Weighted clusters for the spin-1/2 Heisenberg model on a six-coordinated trigonal net, J = (1, 1, 0.6)

Spins 1/2 sit on an infinite six-coordinated trigonal net. Its 3D cell has six sites (A1 to A6), and A6(0,−1,−1) is A6 shifted by (0,−1,−1) cells. Each cell's 18 bonds form three symmetry classes:
class 1, J₁ = 1: A1–A6(0,−1,−1), A1–A6(−1,−1,−1), A2–A4, A2–A4(0,−1,0), A3–A5, A3–A5(0,0,−1) (making chains)
class 2, J₂ = 1: A1–A2, A1–A3, A2–A3, A4–A5(1,0,0), A4–A6, A5–A6(−1,0,0) (making triangles)
class 3, J₃ = 0.6: A1–A2(−1,0,0), A1–A3(0,0,−1), A2–A3(0,−1,0), A4–A5(1,0,−1), A4–A6(0,−1,0), A5–A6 (making chains)
H = Σ J Sᵢ·Sⱼ counts each bond once, with ħ = 1. Bound the ground-state energy per site, e.

Bounds are rounded outwards (lower ones down, upper ones up). Unless stated otherwise, gaps and percentages come from the printed numbers.

Let c₁, c₂, c₃ be the means of ⟨S·S⟩ over each class. Then e = c₁ + c₂ + 0.6 c₃. Adding angular momenta shows 2c₁ + 2c₂ ≥ −3/2 on a four-arm star (A1, A2, A3, A6(0,−1,−1), A6(−1,−1,−1)) and 2c₁ + 2c₂ + 2c₃ ≥ −2 on a six-arm star (A1, A2, A3, A2(−1,0,0), A3(0,0,−1), A6(0,−1,−1), A6(−1,−1,−1)). Multiplying by 0.2 and 0.3 and summing gives e ≥ −0.9000.

Any state bounds e from above. These repeat a unit along the given cell vectors, perhaps with commuting or disjoint gates on top, so that interval arithmetic can evaluate them on the infinite lattice.
optimized unit | repeated by | e ≤
six unentangled spins | (1,0,0) (0,1,0) (0,0,1) | −0.45 + 10⁻⁶
six spins with 18 commuting gates exp(−iθSᶻSᶻ), one a bond, in local axes | (1,0,0) (0,1,0) (0,0,1) | −0.5797
one 16-site and one 2-site cluster | (1,1,0) (1,−1,−1) (0,1,−1) | −0.5280
one 16-site and one 2-site cluster joined by three 4-site and two 3-site gates | (1,1,0) (1,−1,−1) (0,1,−1) | −0.5767

For Anderson's cluster bound, spread one cell's total couplings, 6 for c₁, 6 for c₂ and 3.6 for c₃, over the matching terms in a cluster, to make an operator W. Averaged over its symmetry copies, ⟨W⟩ = 6e in the ground state, so e ≥ λ/6 for its lowest eigenvalue λ. The weights can be tuned, and other terms added with weights that cancel over equivalent places, since neither changes that average. These are five of 46 clusters tried with tuned weights, each the best trade-off of bound and simplicity in its size range, except V, picked as a weaker contrast:
I, a square with two of its 15 neighbours: A1, A3, A5(0,0,−1), A3(0,0,−1), A2, A6(0,0,−1)
II, a class-1 bond with six of its ten neighbours: A1, A6(0,−1,−1), A2, A3, A5(0,−1,−1), A6(−1,−1,−1), A1(1,0,0), A3(0,0,−1)
III, A1 with its six neighbours and four further sites: A1, A3, A2, A6(−1,−1,−1), A6(0,−1,−1), A2(−1,0,0), A3(0,0,−1), A5(0,0,−1), A5(0,−1,−1), A4(−1,0,0), A4(−1,0,−1)
IV, A1 with its six neighbours and six further sites: A1, A3, A2, A6(−1,−1,−1), A6(0,−1,−1), A2(−1,0,0), A3(0,0,−1), A5(0,0,−1), A5(0,−1,−1), A4(−1,0,0), A4(−1,0,−1), A3(0,−1,0), A4(−1,−1,0)
V, a square with nine of its 15 neighbours: A1, A3, A5(0,0,−1), A3(0,0,−1), A2, A4(−1,0,−1), A6(−1,−1,−1), A4(−1,0,0), A2(−1,0,0), A6(−1,0,−1), A5, A5(0,0,−2), A6(0,0,−1)

The table has certified lower bounds on e, with the number of free weights in brackets. The gap is from a row's best bound to the best trial state's energy, relative to that energy's magnitude, 0.5797.
cluster | sites | bonds by class | equal weights | tuned weights | added pair terms | added four-site terms | gap | seconds
I | 6 | 2+3+2 | −0.9065 | −0.8775 (4) | none free | none free | 51% | <0.1
II | 8 | 3+4+3 | −0.9353 | −0.7964 (7) | −0.7429 (12) | −0.7394 (18) | 28% | 0.2
III | 11 | 5+5+5 | −0.9136 | −0.7357 (12) | −0.6963 (33) | not run | 20% | 3
IV | 13 | 7+5+7 | −0.8410 | −0.7288 (16) | −0.6908 (49) | not run | 19% | 17
V | 13 | 6+7+6 | −0.8362 | −0.7336 (16) | −0.6878 (45) | not run | 19% | 10
On V, tuned weights close 40% of the gap from −0.8362 and added pair terms 18%.

Number the sites of III from 1 to 11. Each row's terms share its weight evenly.
for | terms | equal weight | mean in a ground state of that W | tuned weight
c₁ | 1–4 | 1.2 | −0.377 | 2.14
c₁ | 1–5 | 1.2 | −0.549 | 2.08
c₁ | 2–8 | 1.2 | −0.265 | 0.62
c₁ | 6–10 | 1.2 | −0.712 | 0.3
c₁ | 7–8 | 1.2 | −0.419 | 0.86
c₂ | 1–2 | 1.2 | 0.010 | 2.29
c₂ | 1–3 | 1.2 | −0.066 | 2.13
c₂ | 2–3 | 1.2 | −0.645 | 1.18
c₂ | 4–9 | 1.2 | −0.562 | −0.01
c₂ | 8–11 | 1.2 | −0.457 | 0.41
c₃ | 1–6 | 0.72 | −0.123 | 1.32
c₃ | 1–7 | 0.72 | −0.079 | 1.47
c₃ | 4–11 | 0.72 | −0.153 | 0.19
c₃ | 5–9 | 0.72 | −0.402 | 0.01
c₃ | 8–10 | 0.72 | −0.119 | 0.61
Equal weights let c₂ be −0.645 on 2–3 but 0.010 on the equivalent 1–2. Tuning gives these two terms the weights 1.2 and 2.3, and both means become −0.199 in a mixture of the tuned W's lowest states. For total Sᶻ = 1/2, 3/2, 5/2, 7/2, 9/2, W's lowest levels are −4.4145, −4.4141, −4.4132, −4.3595, −2.8332, and no other sector goes below the least of them. With these rounded weights, interval Cholesky factorization proves W ≥ −4.4146, so e ≥ −0.7358. The table's −0.7357 comes from a separate certificate, with the weights tuned to seven decimals.

That optimum still tells apart operators that the lattice makes equivalent. Added terms equalize the sets (a), (b) and (c) in turn, each the best of up to four tried, using ten of the 21 further free weights.
set | added terms | mean just before its turn | weight
(a) | S·S on 1–10 | 0.106 | −0.47
(a) | S·S on 1–11 | 0.127 | −0.05
(a) | S·S on 3–9 | 0.011 | −0.09
(a) | S·S on 5–7 | 0.189 | 0.79
(a) | S·S on 6–9 | −0.127 | −0.18
(b) | S·S on 5–6 | 0.143 | 0.42
(b) | S·S on 7–10 | 0.036 | −0.42
(c) | S·S on 1–8 | 0.105 | −0.18
(c) | S·S on 1–9 | 0.104 | −0.41
(c) | S·S on 2–10 | 0.086 | −0.16
(c) | S·S on 3–5 | 0.138 | 0.4
(c) | S·S on 4–6 | 0.141 | 0.48
(c) | S·S on 7–11 | 0.064 | −0.13
The 15 earlier weights are now 2.69, 2.8, 0.26, 0.08, 0.17, 2.34, 2.49, 1.06, −0.03, 0.14, 1.63, 1.82, 0.13, −0.05, 0.07. With this rounding, W ≥ −4.2313, so e ≥ −0.7053, a gain of 0.0305. With unrounded weights, the three steps bring 73%, 16% and 11% of the gain. The table's −0.6963 comes from a separate certificate, with all 33 free weights tuned to seven decimals.

The best lower bound is the table's entry for V with added pair terms, whose certificate isn't printed. So −0.6878 ≤ e ≤ −0.5797, which is 0.1297 to 0.2378 below the unentangled state's −0.45. Diagonalizing 18 sites with periods (1,1,−1) (1,0,1) (0,1,1) gives an uncertified −0.6587.
uncertified mean | optimum of cluster V | best trial state | difference × coefficient in e
c₁ | −0.3970 | −0.3462 | 0.0508
c₂ | −0.1880 | −0.1555 | 0.0325
c₃ | −0.1713 | −0.1301 | 0.0247
The last column adds up to 0.1080, which differs from cluster V's gap of 0.1081 owing to rounding.

Retuning cluster IV, without added terms, at other values of J₃ gives these bounds, beside its uncertified means:
J₃ | e ≥ | c₁ | c₂ | c₃
0 | −0.6345 | −0.44 | −0.19 | −0.09
0.2 | −0.6569 | −0.43 | −0.20 | −0.14
0.4 | −0.6885 | −0.42 | −0.20 | −0.18
0.8 | −0.7774 | −0.37 | −0.20 | −0.26
1 | −0.8341 | −0.33 | −0.20 | −0.30
1.4 | −0.9695 | −0.26 | −0.19 | −0.37
Used as a trial state at another J₃, the original ground state has energy e + (c₃)(J₃ − 0.6), which can't be below that row's bound. Since e ≤ −0.5797, J₃ = 1.4 gives c₃ ≥ (−0.9695 + 0.5797)/0.8 ≥ −0.488 and J₃ = 0 gives c₃ ≤ (−0.6345 + 0.5797)/(−0.6) ≤ 0.092.